CH₃⁸⁺ as a flat trigonal pyramid: a lower bound from the local energy, built term by term

An electron moves around these fixed nuclei, with positions (x, y, z) in bohr:
  1: charge 6 at (0, 0, 0.003)
  2: charge 1 at (0.552, 0, −0.237)
  3: charge 1 at (−0.276, 0.478, −0.237)
  4: charge 1 at (−0.276, −0.478, −0.237)
E is the ground-state energy. In atomic units, without the constant repulsion between the nuclei, H = −∇²/2 + V, where V is the sum over the nuclei of −(charge)/(distance from the nucleus). Write Δ for ∇².
A variational calculation with many Gaussians gives E ≈ −22.990 (computed). The task is to prove a lower bound without a basis set.

Terms that are alike share a coefficient, and are written as sums:
  Σ is over all the nuclei
  Σ_A is over nucleus 1
  Σ_B is over nuclei 2, 3 and 4
  Σ_K is over the pairs (1, 2), (1, 3) and (1, 4), 0.60 apart
Inside a sum, a is the electron's distance from the first nucleus and b from the second. So |∇a| = 1 and Δa = 2/a, and c = ∇a·∇b is the cosine of the angle between the directions to the two nuclei. Also r² = x² + y² + z².

The local energy of φ = exp(−S) is
  W = Hφ/φ = V + ΔS/2 − |∇S|²/2.
For any state ψ, integration by parts gives ⟨ψ|H − W|ψ⟩ = ∫|∇ψ − ψ∇φ/φ|²/2 ≥ 0, so E ≥ inf W (Barta's inequality). Here S must be finite inside the region. It may have cusps, but no kink across a surface, which would add a delta function to W. W is concave in the coefficients of S, so optimizing them is a convex problem with one constraint for each configuration, and only a few constraints are active. Adding a multiple of f to S changes W at the rate Δf/2 − ∇S·∇f. It can raise the best bound by at most its coefficient times the sum of these rates, weighted by the active constraints' Lagrange multipliers. Limits are for ε → 0⁺. Where W diverges, the constraint is that its leading coefficient is not negative, and the rates are those of that coefficient. The rates use the printed coefficients. Multipliers and optimized values are only computed. The multipliers add up to 1, apart from those where W diverges, and negligible ones are left out. “Proved” means that W ≥ the bound was verified for all configurations by interval arithmetic on boxes, with 1/r as a coordinate far away, and with each pole bounded through its coefficient. Proved bounds are rounded down, and the gaps and their percentages come from the bounds and E as printed.

Start with S = α Σ_A(a) + β Σ_B(a), a product of orbitals on all the nuclei. W's poles at the nuclei must not be negative, so α ≥ 6 and β ≥ 1. But far away all the ∇a are parallel, so |∇S|² tends to at least 81, and the best bound is only −81/2. S needs each cusp only near its own nucleus.

Each new term comes from a scan of simple ones, with additive constants sized from the variational calculation. Every candidate in turn is added, with all the coefficients roughly optimized, and one is picked by how close its bound comes to the computed E, with a penalty for a long formula. The other candidates shown are sampled afterwards, favouring those that gain, but leaving out any that beat it or nearly tie. Pairs of the candidates shown are tried too, though some may be skipped. A pair is kept only if it looks clearly better than those tried that include the term picked and have no tiny coefficient. The search also tries dropping a term that it added earlier, or changing any additive constant in it. These tries are reported only when they are adopted.

Round 1. About 140 candidates are tried for a term γf, including these:
  f = Σ_K((a − b)³), Δf = Σ_K(−6a²/b + 30a + 6b²/a − 30b − 12ac + 12bc).
  f = ln(5 Σ_A(exp(−12a)) + Σ_B(exp(−12a))).
  f = z/√(0.01 + r²), Δf = 3r²z/((0.01 + r²)²√(0.01 + r²)) − 5z/((0.01 + r²)√(0.01 + r²)).
  f = ln(2 Σ_A(exp(−12a)) + Σ_B(exp(−12a))).
  f = ln(30 Σ_A(exp(−3a)) + Σ_B(exp(−3a))).
  f = (x³ − 3xy²)/(0.05 + r²)³, Δf = −54x³/(0.05 + r²)⁴ + 162xy²/(0.05 + r²)⁴ + 48r²x³/(0.05 + r²)⁵ − 144r²xy²/(0.05 + r²)⁵.
  f = ln(5 Σ_A(exp(−8a)) + Σ_B(exp(−8a))).
With all the coefficients optimized again:
  f | best γ | bound
  Σ_K((a − b)³) | no gain (meaning under about 1% of what is left to gain)
  ln(5 Σ_A(exp(−12a)) + Σ_B(exp(−12a))) | −0.068 | −24.67
  z/√(0.01 + r²) | no gain
  ln(2 Σ_A(exp(−12a)) + Σ_B(exp(−12a))) | −0.072 | −24.75
  ln(30 Σ_A(exp(−3a)) + Σ_B(exp(−3a))) | −1.9 | −23.21
  (x³ − 3xy²)/(0.05 + r²)³ | no gain
  ln(5 Σ_A(exp(−8a)) + Σ_B(exp(−8a))) | −0.11 | −23.75
Keep ln(30 Σ_A(exp(−3a)) + Σ_B(exp(−3a))), so that S = α Σ_A(a) + β Σ_B(a) + γ ln(30 Σ_A(exp(−3a)) + Σ_B(exp(−3a))).
With γ = −1.9, β = 0.06 and α = 0.42, E ≥ −23.22 is proved, which leaves a gap of 0.23 to the computed E.
At the optimum, the active constraints are:
  (1) (0, 0, −0.3), 0.30 from nucleus 1: multiplier 0.58
  (2) (0, 0, 0.105), 0.10 from nucleus 1: multiplier 0.42
  (3) (ε − 0.276, 0.478, −0.237), on nucleus 3: εW → β − 0.496γ − 1 (to three digits), multiplier 0.15

Round 2. About 140 candidates are tried for a term δf, including these:
  f = Σ_B(1/(0.1 + a²)), Δf = Σ_B(8a²/(0.1 + a²)³ − 6/(0.1 + a²)²).
  f = ln(Σ(exp(−8a))), for which, with m for the sum, ∇m = Σ((−8 exp(−8a))∇a), Δm = Σ((64 − 16/a) exp(−8a)) and Δf = Δm/m − |∇m|²/m².
  f = Σ_K(b/(0.5 + a)), Δf = Σ_K(2/(b(0.5 + a)) − 2b/(a(0.5 + a)²) − 2c/(0.5 + a)² + 2b/(0.5 + a)³).
  f = z/(0.1 + r²)², Δf = 24r²z/(0.1 + r²)⁴ − 20z/(0.1 + r²)³.
With all the coefficients optimized again:
  f | rates at (1), (2), (3) | weighted sum | best δ | bound
  Σ_B(1/(0.1 + a²)) | 14, 49, 0 | 29 | 0.0019 | −23.179
  ln(Σ(exp(−8a))) | 26, −26, −7.9 | 3.0 | 0.0048 | −23.198
  Σ_K(b/(0.5 + a)) | 14, −24, 0.91 | −1.8 | −0.0070 | −23.208
  z/(0.1 + r²)² | 42, −980, 0 | −390 | −0.00034 | −23.099
Keep z/(0.1 + r²)², so that S = α Σ_A(a) + β Σ_B(a) + γ ln(30 Σ_A(exp(−3a)) + Σ_B(exp(−3a))) + δz/(0.1 + r²)².
With δ = −0.00034, γ = −1.85, β = 0.084 and α = 0.545, E ≥ −23.103 is proved, which leaves a gap of 0.11.
At the optimum, the active constraints are:
  (1) (0, 0, −0.19), 0.19 from nucleus 1: multiplier 0.49
  (2) (0, 0, 0.21), 0.21 from nucleus 1: multiplier 0.46
  (3) (0, 0, 0.044), 0.041 from nucleus 1: multiplier 0.05
  (4) (ε − 0.276, 0.478, −0.237), on nucleus 3: εW → β − 0.496γ − 1 (to three digits), multiplier 0.27

Round 3. About 140 candidates are tried for a term ηf, including these:
  f = ln(Σ(1/(1 + a))), for which, with m for the sum, ∇m = Σ((−1/(1 + a)²)∇a), Δm = Σ(2/(1 + a)³ − 2/(a(1 + a)²)) and Δf = Δm/m − |∇m|²/m².
  f = ln(Σ(exp(−5a))), for which, with m for the sum, ∇m = Σ((−5 exp(−5a))∇a), Δm = Σ((25 − 10/a) exp(−5a)) and Δf = Δm/m − |∇m|²/m².
  f = Σ_B(ln(0.05 + a²)), Δf = Σ_B(6/(0.05 + a²) − 4a²/(0.05 + a²)²).
  f = Σ_K(b/(0.5 + a)).
  f = Σ_B(ln(0.01 + a²)), Δf = Σ_B(6/(0.01 + a²) − 4a²/(0.01 + a²)²).
  f = z/√(0.01 + r²).
With all the coefficients optimized again:
  f | rates at (1), (2), (3), (4) | weighted sum | best η | bound
  ln(Σ(1/(1 + a))) | −0.38, 1.7, −5.1, −0.38 | 0.24 | 0.12 | −23.080
  ln(Σ(exp(−5a))) | 5.9, 9.7, −76, −4.7 | 2.3 | 0.012 | −23.075
  Σ_B(ln(0.05 + a²)) | 15, −24, −15, 0 | −4.4 | −0.013 | −23.059
  Σ_K(b/(0.5 + a)) | 18, −2.5, −120, 0.91 | 1.9 | no gain
  Σ_B(ln(0.01 + a²)) | 15, −26, −18, 0 | −5.5 | −0.010 | −23.068
  z/√(0.01 + r²) | 31, −26, −120, 0 | −2.8 | −0.0015 | −23.096
Keep Σ_B(ln(0.05 + a²)), so that S = α Σ_A(a) + β Σ_B(a) + γ ln(30 Σ_A(exp(−3a)) + Σ_B(exp(−3a))) + δz/(0.1 + r²)² + η Σ_B(ln(0.05 + a²)).
With η = −0.013, δ = −0.00034, γ = −1.88, β = 0.1187 and α = 0.455, E ≥ −23.061 is proved, which leaves a gap of 0.071.
At the optimum, the active constraints are:
  (1) (−0.23, 0.179, −0.048), 0.30 from nucleus 1: multiplier 0.354
  (2) (0, 0, 0.22), 0.22 from nucleus 1: multiplier 0.29
  (3) (0, 0, −0.18), 0.18 from nucleus 1: multiplier 0.28
  (4) (0, 0, 0.04), 0.037 from nucleus 1: multiplier 0.07
  (5) (−0.31, 0.54, −0.26), 0.074 from nucleus 3: multiplier 0.006

Round 4. About 140 candidates are tried for a term ζf, including these:
  f = Σ_B(ln(0.5 + a)), Δf = Σ_B(2/(a(0.5 + a)) − 1/(0.5 + a)²).
  f = ln(Σ(1/(0.02 + a²))), for which, with m for the sum, ∇m = Σ((−2a/(0.02 + a²)²)∇a), Δm = Σ(8a²/(0.02 + a²)³ − 6/(0.02 + a²)²) and Δf = Δm/m − |∇m|²/m².
  f = Σ_B(ln(0.05 + a)), Δf = Σ_B(2/(a(0.05 + a)) − 1/(0.05 + a)²).
  f = Σ_K(a/(0.5 + b)), Δf = Σ_K(2/(a(0.5 + b)) − 2a/(b(0.5 + b)²) − 2c/(0.5 + b)² + 2a/(0.5 + b)³).
With all the coefficients optimized again:
  f | rates at (1), (2), (3), (4), (5) | weighted sum | best ζ | bound
  Σ_B(ln(0.5 + a)) | 2.61, −7.35, 5.49, −4.22, 4.88 | 0.064 | no gain
  ln(Σ(1/(0.02 + a²))) | 11, 17, 11, −96, −56 | 4.8 | 0.0023 | −23.054
  Σ_B(ln(0.05 + a)) | 5.94, −12.6, 7.83, −8.43, 16.3 | 0.15 | no gain
  Σ_K(a/(0.5 + b)) | −7.8, −3.8, −1.6, 55, −27 | −0.62 | −0.087 | −23.032
Keep Σ_K(a/(0.5 + b)), so that S = α Σ_A(a) + β Σ_B(a) + γ ln(30 Σ_A(exp(−3a)) + Σ_B(exp(−3a))) + δz/(0.1 + r²)² + η Σ_B(ln(0.05 + a²)) + ζ Σ_K(a/(0.5 + b)).
With ζ = −0.09, η = −0.014, δ = −0.00015, γ = −1.84, β = 0.104 and α = 0.817, E ≥ −23.034 is proved, which leaves a gap of 0.044.
At the optimum, the active constraints are:
  (1) (−0.113, 0.193, 0.079), 0.24 from nucleus 1: multiplier 0.59
  (2) (−0.13, 0, −0.13), 0.19 from nucleus 1: multiplier 0.3
  (3) (0, 0, 0.04), 0.037 from nucleus 1: multiplier 0.07
  (4) (−0.38, 0.65, −0.31), 0.21 from nucleus 3: multiplier 0.04

Round 5. Try other constants in the term Σ_B(ln(0.05 + a²)), written as Σ_B(ln(k + a²)):
  k = 0.01: −23.025
  k = 0.02: −23.027
  k = 0.1: −23.041
  k = 0.3: −23.069
Keep k = 0.01, so that S = α Σ_A(a) + β Σ_B(a) + γ ln(30 Σ_A(exp(−3a)) + Σ_B(exp(−3a))) + δz/(0.1 + r²)² + η Σ_B(ln(0.01 + a²)) + ζ Σ_K(a/(0.5 + b)).
With ζ = −0.088, η = −0.0083, δ = −0.00016, γ = −1.74, β = 0.0918 and α = 1.1065, E ≥ −23.026 is proved, which leaves a gap of 0.036.

In all, S = 1.1065 Σ_A(a) + 0.0918 Σ_B(a) − 1.74 ln(30 Σ_A(exp(−3a)) + Σ_B(exp(−3a))) − 0.00016z/(0.1 + r²)² − 0.0083 Σ_B(ln(0.01 + a²)) − 0.088 Σ_K(a/(0.5 + b))
gives E ≥ −23.026. The gap is 0.16% of the binding energy, −E.